Ising model on the fcc lattice, with J₁, J₂, J₃ and Y

The infinite fcc lattice consists of the integer points (x, y, z) with x + y + z even, with metric R² = x² + y² + z². Each site has a spin σ = ±1, and H = Σ J σᵢσⱼ + Σ Y σᵢσⱼσₖσₗ, counting each pair once, with couplings labelled by symmetry class. Y acts on every image of the square (1,−1,0), (0,0,0), (2,0,0), (1,1,0) (3 per site).

class | R² | example | pairs per site
1 | 2 | (0,0,0) to (1,1,0) | 6
2 | 4 | (0,0,0) to (2,0,0) | 3
3 | 6 | (0,0,0) to (2,1,1) | 12

Bound the ground-state energy per site, E₀, for (J₁, J₂, J₃, Y) = (5, −1, −2, 1), (−6, 3, 1, 2), (−6, 1, 2, −2), (6, 1, 1, 2) and (6, 6, 6, 1).

With spatial averages C = ⟨σᵢσⱼ⟩ and U = ⟨σᵢσⱼσₖσₗ⟩, the energy per site is E = 6J₁C₁ + 3J₂C₂ + 12J₃C₃ + 3YU. An inequality that holds in every state of a small cluster can be averaged over all the cluster's symmetry images. That makes it a linear constraint on these moments in any configuration, periodic or not. Below, a, b, c, … are the values on a cluster's sites, in order, and brackets give the classes of their pairs. Each step adds a constraint that the last optimum violates, and minimizes E again. The steps were picked from a wider search, with the final certificate known.

For (5, −1, −2, 1), E = 30C₁ − 3C₂ − 24C₃ + 3U. Term by term, E ≥ −60 at the moments (C₁, C₂, C₃, U) = (−1, 1, 1, −1).
On the triangle a (2,0,0), b (1,1,0), c (0,−1,1) [ab in class 1; ac, bc in 3], ⟨(a+b−c)²⟩ = 3 + 2C₁ − 4C₃ ≥ 1, as the sum is odd, so L₁ = 1 + C₁ − 2C₃ ≥ 0. It was −2 at the last optimum; now linear programming gives E ≥ −36 at (−1, 1, 0, −1).
On the equilateral triangle a (0,0,0), b (1,1,0), c (1,0,1) [all pairs in class 1], (a+b+c)² ≥ 1 gives L₂ = 1 + 3C₁ ≥ 0. It was −2; now E ≥ −24 at (−1/3, 1, 1/3, −1).
On (0,0,0), (2,0,0), (0,1,1) [ac in 1; ab in 2; bc in 3], (a−b+c)² ≥ 1 gives L₃ = 1 + C₁ − C₂ − C₃ ≥ 0. It was −2/3; now E ≥ −22 at (−1/3, 1/3, 1/3, −1).
On the square a (1,−1,0), b (0,0,0), c (2,0,0), d (1,1,0) [ab, ac, bd, cd in 1; ad, bc in 2; abcd in U], ⟨(1−a)(1−b)(1−c)(1−d) + (1+a)(1+b)(1+c)(1+d)⟩ = 2 + 8C₁ + 4C₂ + 2U, so L₄ = 1 + 4C₁ + 2C₂ + U ≥ 0. It was −2/3; now E ≥ −20 at (−1/3, 1/3, 1/3, −1/3).
The certificate is E + 20 = (15/2)L₁ + (1/2)L₂ + 9L₃ + 3L₄, in which no term is negative. From above, a search of periodic cells suggests σ = −1 only where 2x + z ≡ 0, 1 mod 4 (4-site cell, chalcopyrite-like order). Per cell 16 of 24, 4 of 12 and 16 of 48 pairs are antiparallel, which matches the optimum, so E₀ = −20.
Relative to the ordering energy (a uniformly random configuration’s energy minus this one’s), 20, the gap went 200%, 80%, 20%, 10%, 0, and dropping one constraint reopens it to 50% (L₁), 2.0% (L₂), 20% (L₃) or 10% (L₄). The simpler choice of σ = −1 only where y ≡ 0 mod 2 (2-site cell, L1₀ order) has moments (−1/3, 1, −1/3, 1), so the certificate's nonzero terms are L₁ = 4/3 and L₄ = 8/3, and it lies (15/2)·(4/3) + 3·(8/3) = 18 above the lower bound.

For (−6, 3, 1, 2), E = −36C₁ + 9C₂ + 12C₃ + 6U. With L₁ to L₄, E ≥ −63 at (1, −1, −1, −1).
On (0,0,0), (1,1,0), (−1,0,1) [ab, ac in 1; bc in 3], (b+c−a)² ≥ 1 gives L₅ = 1 − 2C₁ + C₃ ≥ 0. It was −2; now E ≥ −39 at (1, −1, 1, −1).
On (0,0,0), (2,0,0), (1,1,0) [ac, bc in 1; ab in 2], (a+b−c)² ≥ 1 gives L₆ = 1 − 2C₁ + C₂ ≥ 0. It was −2; now E ≥ −51/2 at (1/4, −1/2, −1/2, −1).
On (1,2,−1), (0,0,0), (2,1,1) [all pairs in class 3], (a+b+c)² ≥ 1 gives L₇ = 1 + 3C₃ ≥ 0. It was −1/2; now E ≥ −25 at (1/3, −1/3, −1/3, −1).
On the sites of L₄, ⟨(1−a)(1+b)(1+c)(1−d) + (1+a)(1−b)(1−c)(1+d)⟩ = 2 − 8C₁ + 4C₂ + 2U, so L₈ = 1 − 4C₁ + 2C₂ + U ≥ 0. It was −2; now E ≥ −16 at (1/3, 2/3, −1/3, −1).
On the sites of L₃, (b+c−a)² ≥ 1 gives L₉ = 1 − C₁ − C₂ + C₃ ≥ 0. It was −1/3; now E ≥ −15 at (1/3, 1/3, −1/3, −1/3).
The certificate is E + 15 = (9/2)L₅ + (3/2)L₇ + 6L₈ + 3L₉. Take σ = −1 only where z ≡ 0, 1 mod 4 (4-site cell). Per cell 8 of 24, 4 of 12 and 32 of 48 pairs are antiparallel, which matches the optimum, so E₀ = −15.
Relative to the ordering energy, 15, the gap went 320%, 160%, 70%, 67%, 6.7%, 0, and dropping one constraint reopens it to 13% (L₅), 20% (L₇), 67% (L₈) or 6.7% (L₉). For general couplings the multipliers are (3J₂ − 6J₁ − 18Y)/2 on L₅, (2J₁ + J₂ + 8J₃ + 2Y)/2 on L₇, 3Y on L₈ and 6Y − 3J₂ on L₉. Varying Y alone, the proof holds for 3/2 ≤ Y ≤ 5/2.

For (−6, 1, 2, −2), E = −36C₁ + 3C₂ + 24C₃ − 6U. With L₁ to L₉, E ≥ −27 at (1/3, −1/3, −1/3, 1).
On a (2,1,−1), b (0,0,0), c (1,1,0), d (0,2,0), e (2,1,1) [ac, bc, cd, ce in 1; ae, bd in 2; ab, ad, be, de in 3], ⟨(a+b−c+d+e)²⟩ = 5 − 8C₁ + 4C₂ + 8C₃ ≥ 1, so L₁₀ = 1 − 2C₁ + C₂ + 2C₃ ≥ 0. It was −2/3; now E ≥ −25 at (1/3, 1/3, −1/3, 1).
On a (1,−1,0), b (0,0,0), c (2,0,0), d (1,1,0), e (0,1,1), add these lines, whose means follow the arrows:
  ac + bd − (ab + cd) − 2(be + de) → −4C₁
  −(ad + bc) → −2C₂
  2(ae + ce) → 4C₃
  −abcd → −U
Over 2⁵ states the least sum is −3, so L₁₁ = 3 − 4C₁ − 2C₂ + 4C₃ − U ≥ 0. It was −4/3; now E ≥ −24 at (1/2, 0, 0, 1).
The certificate is E + 24 = 6L₆ + (9/2)L₁₀ + (15/4)L₁₁ + (9/4)(1 − U). Take σ = −1 only where x + y − z ≡ 0, 2 mod 8 (4-site cell). Per cell 6 of 24, 6 of 12 and 24 of 48 pairs are antiparallel, which matches the optimum, so E₀ = −24.
Relative to the ordering energy, 24, the gap went 13%, 4.2%, 0, and dropping one constraint reopens it to 13% (L₁₀) or 4.2% (L₁₁). Dropping just L₆ costs nothing. As C₂ = (1/2)L₁₀ − (1/4)L₁₁ + (1/4)(1 − U), any configuration within ε of E₀ has −(1/15)ε ≤ C₂ ≤ (1/9)ε.

For (6, 1, 1, 2), E = 36C₁ + 3C₂ + 12C₃ + 6U. With L₁ to L₁₁, E ≥ −20 at (−1/3, 2/3, −1/3, −1).
On the regular octahedron a (1,0,−1), b (1,−1,0), c (0,0,0), d (2,0,0), e (1,1,0), f (1,0,1), add:
  abef + acdf + bcde → 3U
Over 2⁶ states the least sum is −1, so L₁₂ = 1 + 3U ≥ 0. It was −2; now E ≥ −17 at (−1/3, 1/3, −1/3, −1/3).
On a (0,1,−1), b (2,1,−1), c (0,0,0), d (2,0,0), e (1,1,0), f (1,0,1), g (1,2,1) [ac, ae, bd, be, ce, cf, de, df, ef, eg in 1; ab, cd, fg in 2; ad, af, ag, bc, bf, bg, cg, dg in 3], ⟨(a+b+c+d+e+f+g)²⟩ = 7 + 20C₁ + 6C₂ + 16C₃ ≥ 1, so L₁₃ = 3 + 10C₁ + 3C₂ + 8C₃ ≥ 0. It was −2; now E ≥ −15 at (−1/3, 1, −1/3, −1/3).
On a (1,0,−1), b (1,−1,0), c (0,0,0), d (2,0,0), e (1,1,0), f (1,0,1), g (0,1,1), add:
  2(cg + eg + fg) + ab + ac + ad + ae + bc + bd + bf + ce + cf + de + df + ef → 18C₁
  2(ag + bg + dg) → 6C₃
  abef + acdf + bcde → 3U
Over 2⁷ states the least sum is −5, so L₁₄ = 5 + 18C₁ + 6C₃ + 3U ≥ 0. It was −4; now E ≥ −10 at (−1/6, 0, −1/6, −1/3).
The certificate is E + 10 = (21/20)L₄ + (1/20)L₁₂ + (3/10)L₁₃ + (8/5)L₁₄. Take σ = −1 only at (0,0,0), (1,1,0), (0,0,2), (0,1,3), with periods (2,2,0), (2,0,2), (0,2,2) (8-site cell). Per cell 28 of 48, 12 of 24 and 56 of 96 pairs are antiparallel, which matches the optimum, so E₀ = −10.
Relative to the ordering energy, 10, the gap went 100%, 70%, 50%, 0, and dropping one constraint reopens it to 23% (L₄), 0.77% (L₁₂), 10% (L₁₃) or 50% (L₁₄). As C₃ = −1/6 − (9/40)L₄ + (13/120)L₁₂ + (3/20)L₁₃ − (1/30)L₁₄, any configuration within ε of E₀ has −1/6 − (3/14)ε ≤ C₃ ≤ −1/6 + (13/6)ε.

For (6, 6, 6, 1), E = 36C₁ + 18C₂ + 72C₃ + 3U. With L₁ to L₁₄, E ≥ −28 at (1/24, −1/4, −1/3, −1/3).
On a (1,0,−1), b (0,1,−1), c (2,1,−1), d (0,0,0), e (2,0,0), f (0,2,0), g (2,2,0), k (1,0,1), l (0,1,1), m (2,1,1), o (1,2,1), add:
  3(bf + cg) + 2(ab + ac + fo + go) + bd + ce + dk + ek + fl + gm + kl + km − (ad + ae + dl + em + lo + mo) → 16C₁
  5(ak + ko) + 4(bc + fg) + bl + cm + de + df + eg + lm → 24C₂
  6(bk + ck + fk + gk) + 4(af + ag + bg + bo + cf + co) + 2(al + am + be + cd + do + eo + fm + gl) → 64C₃
  adek + bdfl + cegm + klmo → 4U
Over 2¹¹ states the least sum is −20, so L₁₅ = 5 + 4C₁ + 6C₂ + 16C₃ + U ≥ 0. It was −2; now E ≥ −25 at (−1/12, 1/6, −1/3, −1/3).
On a (0,0,−2), b (0,−1,−1), c (−1,0,−1), d (1,0,−1), e (0,1,−1), f (0,−2,0), g (−1,−1,0), k (1,−1,0), l (−2,0,0), m (2,0,0), o (−1,1,0), p (1,1,0), r (0,2,0), s (0,−1,1), t (−1,0,1), u (1,0,1), v (0,1,1), w (0,0,2), add:
  4(bc + bd + bg + bk + ce + cg + co + de + dk + dp + eo + ep + gs + gt + ks + ku + ot + ov + pu + pv + st + su + tv + uv) + 2(ab + ac + ad + ae + bf + cl + dm + er + fg + fk + fs + gl + km + lo + lt + mp + mu + or + pr + rv + sw + tw + uw + vw) → 144C₁
  5(be + bs + cd + ct + du + ev + gk + go + kp + op + sv + tu) → 60C₂
  6(bo + bp + bt + bu + ck + cp + cs + cv + dg + do + ds + dv + eg + ek + et + eu + gu + gv + kt + kv + os + ou + ps + pt) + 2(ag + ak + ao + ap + bl + bm + cf + cr + df + dr + el + em + ft + fu + gw + kw + ls + lv + ms + mv + ow + pw + rt + ru) → 192C₃
  2(bv + cu + dt + es + gp + ko) − (af + al + am + ar + fl + fm + fw + lr + lw + mr + mw + rw) → 0, in a further class 4, with R² = 8
Over 2¹⁸ states the least sum is −60, so L₁₆ = 5 + 12C₁ + 5C₂ + 16C₃ ≥ 0. It was −1/2; now E ≥ −307/13 at (−1/39, 5/39, −1/3, −1/3).
On a (1,0,−1), b (0,1,−1), c (1,−1,0), d (0,0,0), e (2,0,0), f (−1,1,0), g (1,1,0), k (0,2,0), l (2,2,0), m (0,−1,1), o (−1,0,1), p (1,0,1), r (0,1,1), s (2,1,1), t (1,2,1), u (0,0,2), v (2,0,2), w (1,1,2), β (0,2,2), add:
  4(gp + gr + pr) + 2(ab + cm + eg + ep + fo + gk + gs + gt + kr + ps + pu + pw + rt + ru + rw + st + sw + tw) + ac + ae + ag + bf + bg + bk + ce + cp + fk + fr + gl + ls + lt + mo + mp + mu + or + ou + pv + rβ + sv + tβ + vw + wβ → 72C₁
  2(ap + br + cg + el + ev + fg + kl + kβ + mr + op + uv + uβ) + gw + pt + rs → 27C₂
  4(er + gu + kp) + 3(ak + al + ar + be + bl + bp + cr + cu + cv + em + et + ew + fp + fu + fβ + gm + go + gv + gβ + ko + ks + kw + lp + lr + mv + oβ + pβ + rv + su + tu) + 2(as + bt + cs + ds + dt + dw + ft + mw + ow) + af + am + bc + bo + co + fm + lw + sβ + tv → 129C₃
  acgp + adep + bdkr + bfgr + cdeg + dfgk + dmru + dopu + gptw + grsw + mopr + prst → 12U
Over 2¹⁹ states the least sum is −44, so L₁₇ = 44 + 72C₁ + 27C₂ + 129C₃ + 12U ≥ 0. It was −18/13; now E ≥ −257/11 at (−1/66, 17/165, −1/3, −37/165).
The certificate is E + 257/11 = (34/11)L₇ + (9/11)L₁₅ + (18/11)L₁₆ + (2/11)L₁₇. Take σ = −1 only where 3x + 3y − z ≡ 0, 2, 8 mod 12 (6-site cell). Per cell 18 of 36, 8 of 18 and 48 of 72 pairs are antiparallel, and the moments are (0, 1/9, −1/3, 5/9), so −257/11 ≤ E₀ ≤ −61/3. The gap, (9/11)·(8/9) + (18/11)·(2/9) + (2/11)·(32/3) = 100/33, comes from L₁₅ = 8/9, L₁₆ = 2/9 and L₁₇ = 32/3. The search did not close it.
Relative to the ordering energy, 61/3, the gap went 38%, 23%, 16%, 15%, and dropping one constraint widens it to 21% (L₇), 20% (L₁₅), 20% (L₁₆) or 16% (L₁₇). The simpler choice of σ = −1 only where x + y − z ≡ 0 mod 4 (2-site cell, L1₁ order) has moments (0, −1, 0, 1), so the certificate's nonzero terms are L₇ = 1 and L₁₇ = 29, and it lies (34/11)·1 + (2/11)·29 = 92/11 above the lower bound.

The searches whose results were kept took 4 s.